When does the well e^(−r) + 2e^(−4r) first bind in the s wave? Pointwise and averaged bounds

Take H = −∇² − g v(r) (ħ = 1, mass ½) in the continuum in three dimensions, with v(r) = e^(−r) + 2e^(−4r). Bound states with ℓ = 0 appear at g = g₁, g₂, …. Write the radial function at zero energy as f/r, and bound g₁ by iterating from f₀ = 1 − e^(−r). Compare the start 1 − e^(−2r), and the case of v multiplied by e^(−r).

Bounds are rounded outwards (lower ones down, upper ones up), and Temple's parameter ρ is rounded down. Errors and gaps come from the printed numbers.

Let h = Gf be the bounded solution of −h″ = v f with h(0) = 0. G has a positive kernel and eigenvalues 1/gⱼ, so g₁ lies between the extremes of f/Gf for any positive f (Collatz–Wielandt). Put fₙ₊₁ = Gfₙ.

v f₀ = e^(−r) − e^(−2r) + 2e^(−4r) − 2e^(−5r)
f₁ = 159/200 − e^(−r) + e^(−2r)/4 − e^(−4r)/8 + 2e^(−5r)/25
f₀/f₁ has its minimum 1/(159/200) = 200/159 ≈ 1.2579 at r = ∞, and has its maximum, from the slopes, 1/(3/5) = 5/3 ≈ 1.6667 at r = 0. Indeed f₀ − (200/159)f₁ = z(1 − z)(41 − 9z − 9z² + 16z³)/159 ≥ 0, with z = e^(−r).
v f₁ = 159e^(−r)/200 − e^(−2r) + e^(−3r)/4 + 159e^(−4r)/100 − 17e^(−5r)/8 + 29e^(−6r)/50 − e^(−8r)/4 + 4e^(−9r)/25
f₂ = 311731/518400 − 159e^(−r)/200 + e^(−2r)/4 − e^(−3r)/36 − 159e^(−4r)/1600 + 17e^(−5r)/200 − 29e^(−6r)/1800 + e^(−8r)/256 − 4e^(−9r)/2025
f₁/f₂ has its minimum (159/200)/(311731/518400) = 412128/311731 ≈ 1.3221 at r = ∞, and has its maximum, from the slopes, (3/5)/(125/288) = 864/625 = 1.3824 at r = 0. Indeed f₁ − (412128/311731)f₂ = z(1 − z)(3182152 − 1837698z + 451902z² + 849671z³ − 1168809z⁴ + 159159z⁵ + 159159z⁶ − 162816z⁷)/62346200 ≥ 0, with z = e^(−r). Then f₃ and f₄ are found in the same way, but not written out.

G is symmetric, so aᵢ₊ⱼ = ∫₀^∞ v fᵢ fⱼ dr depends only on i + j, and each aₖ/aₖ₊₁ is a Rayleigh quotient above g₁.
a₀ = 1 − 1 + 1/3 + 1/2 − 4/5 + 1/3 = 11/30 ≈ 0.3666667
a₁ = 68657/252000 ≈ 0.2724484, a₀/a₁ = 92400/68657 ≈ 1.345821
a₂ = 9752297/48048000 ≈ 0.2029699, a₁/a₂ = 39271804/29256891 ≈ 1.342310
a₃ ≈ 0.1512919, a₂/a₃ ≈ 1.341578
a₄ ≈ 0.1127846, a₃/a₄ ≈ 1.341423

Temple's inequality needs a number ρ ≤ g₂. Here Tr G = ∫ r v dr = 9/8 = 1.125, so g₁ ≤ a₁/a₂ ≤ 1.343 gives g₂ ≥ 1/(9/8 − 1/1.343) ≥ 2.62. With ρ = 2.62, g₁ ≥ (ρaₖ₊₁ − aₖ)/(ρaₖ₊₂ − aₖ₊₁) if the numerator is positive, and k = 0 gives about 0.347148/0.259333. The row for fₙ gives the extremes of fₙ₋₁/fₙ, and then Temple's lower and Rayleigh's upper bound from the unrounded moments up to a₂ₙ, each pair with its relative gap.

iterate | least ratio | greatest | gap/g₁ | Temple | Rayleigh | gap/g₁
f₁ | 1.257 | 1.67 | 31% | 1.3386 | 1.34231 | 0.28%
f₂ | 1.322 | 1.383 | 4.5% | 1.34126 | 1.341424 | 0.012%
f₃ | 1.3370 | 1.3493 | 0.92% | 1.3413760 | 1.3413834 | 0.00055%
f₄ | 1.34044 | 1.3431 | 0.20% | 1.34138122 | 1.341381558 | 0.000025%

A validated node count gives 1.341381470 < g₁ < 1.341381472, and g₂ ≈ 6.285. Measured from the middle of that interval, the last step divided the least ratio's error by 4.7 and Rayleigh's by 22. Knowing g₂ ≥ 6.28 would raise Temple's bound at f₂ to 1.34138126, and cut its error from 0.0091% to 0.000016%.

Starting instead from f₀ = 1 − e^(−2r):
v f₀ = e^(−r) − e^(−3r) + 2e^(−4r) − 2e^(−6r)
f₁ = 23/24 − e^(−r) + e^(−3r)/9 − e^(−4r)/8 + e^(−6r)/18
f₀/f₁ has its minimum 1/(23/24) = 24/23 ≈ 1.0435 at r = ∞, and has its maximum, from the slopes, 2/(5/6) = 12/5 = 2.4 at r = 0. Indeed f₀ − (24/23)f₁ = z(1 − z)(72 + 3z − 5z² + 4z³ + 4z⁴)/69 ≥ 0, with z = e^(−r).
v f₁ = 23e^(−r)/24 − e^(−2r) + 73e^(−4r)/36 − 17e^(−5r)/8 + 5e^(−7r)/18 − e^(−8r)/4 + e^(−10r)/9
f₂ = 236123/313600 − 23e^(−r)/24 + e^(−2r)/4 − 73e^(−4r)/576 + 17e^(−5r)/200 − 5e^(−7r)/882 + e^(−8r)/256 − e^(−10r)/900
f₁/f₂ has its minimum (23/24)/(236123/313600) = 901600/708369 ≈ 1.2728 at r = ∞, and has its maximum, from the slopes, (5/6)/(627/1120) = 2800/1881 ≈ 1.4886 at r = 0. Indeed f₁ − (901600/708369)f₂ = z(1 − z)(11207832 − 5020968z + 645984z² + 2497763z³ − 3020029z⁴ − 186553z⁵ + 181447z⁶ − 72128z⁷ − 72128z⁸)/51002568 ≥ 0, with z = e^(−r).
a₀ = 1 − 2/3 + 1/2 + 1/5 − 2/3 + 1/4 = 37/60 ≈ 0.6166667
a₁ = 7999/18144 ≈ 0.4408620, a₀/a₁ = 55944/39995 ≈ 1.398775
a₂ = 626057/1921920 ≈ 0.3257456, a₁/a₂ = 22877140/16903539 ≈ 1.353394
So a₁/a₂ gives g₁ ≤ 1.354, an error of 0.94% instead of 0.069%, and f₁/f₂ lies between 1.272 and 1.49, a gap of 16% instead of 4.5%.

For v multiplied by e^(−r), from f₀ = 1 − e^(−r):
v f₀ = e^(−2r) − e^(−3r) + 2e^(−5r) − 2e^(−6r)
f₁ = 49/300 − e^(−2r)/4 + e^(−3r)/9 − 2e^(−5r)/25 + e^(−6r)/18
f₀/f₁ has an interior minimum just above 4.11 at r ≈ 0.20, and has its maximum 1/(49/300) = 300/49 ≈ 6.1224 at r = ∞.
v f₁ = 49e^(−2r)/300 − e^(−4r)/4 + 197e^(−5r)/450 − 29e^(−7r)/50 + 5e^(−8r)/18 − 4e^(−10r)/25 + e^(−11r)/9
f₂ = 16383611/474320000 − 49e^(−2r)/1200 + e^(−4r)/64 − 197e^(−5r)/11250 + 29e^(−7r)/2450 − 5e^(−8r)/1152 + e^(−10r)/625 − e^(−11r)/1089
f₁/f₂ has its minimum, from the slopes, (7/30)/(4057/77000) = 53900/12171 ≈ 4.4286 at r = 0, and has its maximum (49/300)/(16383611/474320000) ≈ 4.7286 at r = ∞. Indeed f₁ − (53900/12171)f₂ = (1 − z)³(9991557 + 29974671z − 6723858z² + 7000770z³ + 4447305z⁴ − 16746877z⁵ − 3029376z⁶ − 4929792z⁷ − 3920000z⁸)/963943200 ≥ 0, with z = e^(−r).
a₀ = 1/2 − 2/3 + 1/4 + 2/5 − 2/3 + 2/7 = 43/420 ≈ 0.1023810
a₁ = 276959/12474000 ≈ 0.02220290, a₀/a₁ = 1277100/276959 ≈ 4.611152
a₂ = 563383/116025000 ≈ 0.004855704, a₁/a₂ ≈ 4.572541
a₃ ≈ 0.0010635914, a₂/a₃ ≈ 4.565384
a₄ ≈ 0.00023304251, a₃/a₄ ≈ 4.563937
Tr G = 33/100 = 0.33 and g₁ ≤ a₁/a₂ ≤ 4.573 allow ρ = 8.98. Temple's quotient at f₂ is about 0.00469535/0.00102913, so the moments give 4.5624 ≤ g₁ ≤ 4.56394, while f₁/f₂ lies between 4.42 and 4.73. These gaps are 0.034% and 6.8% of the node count's g₁ ≈ 4.5636.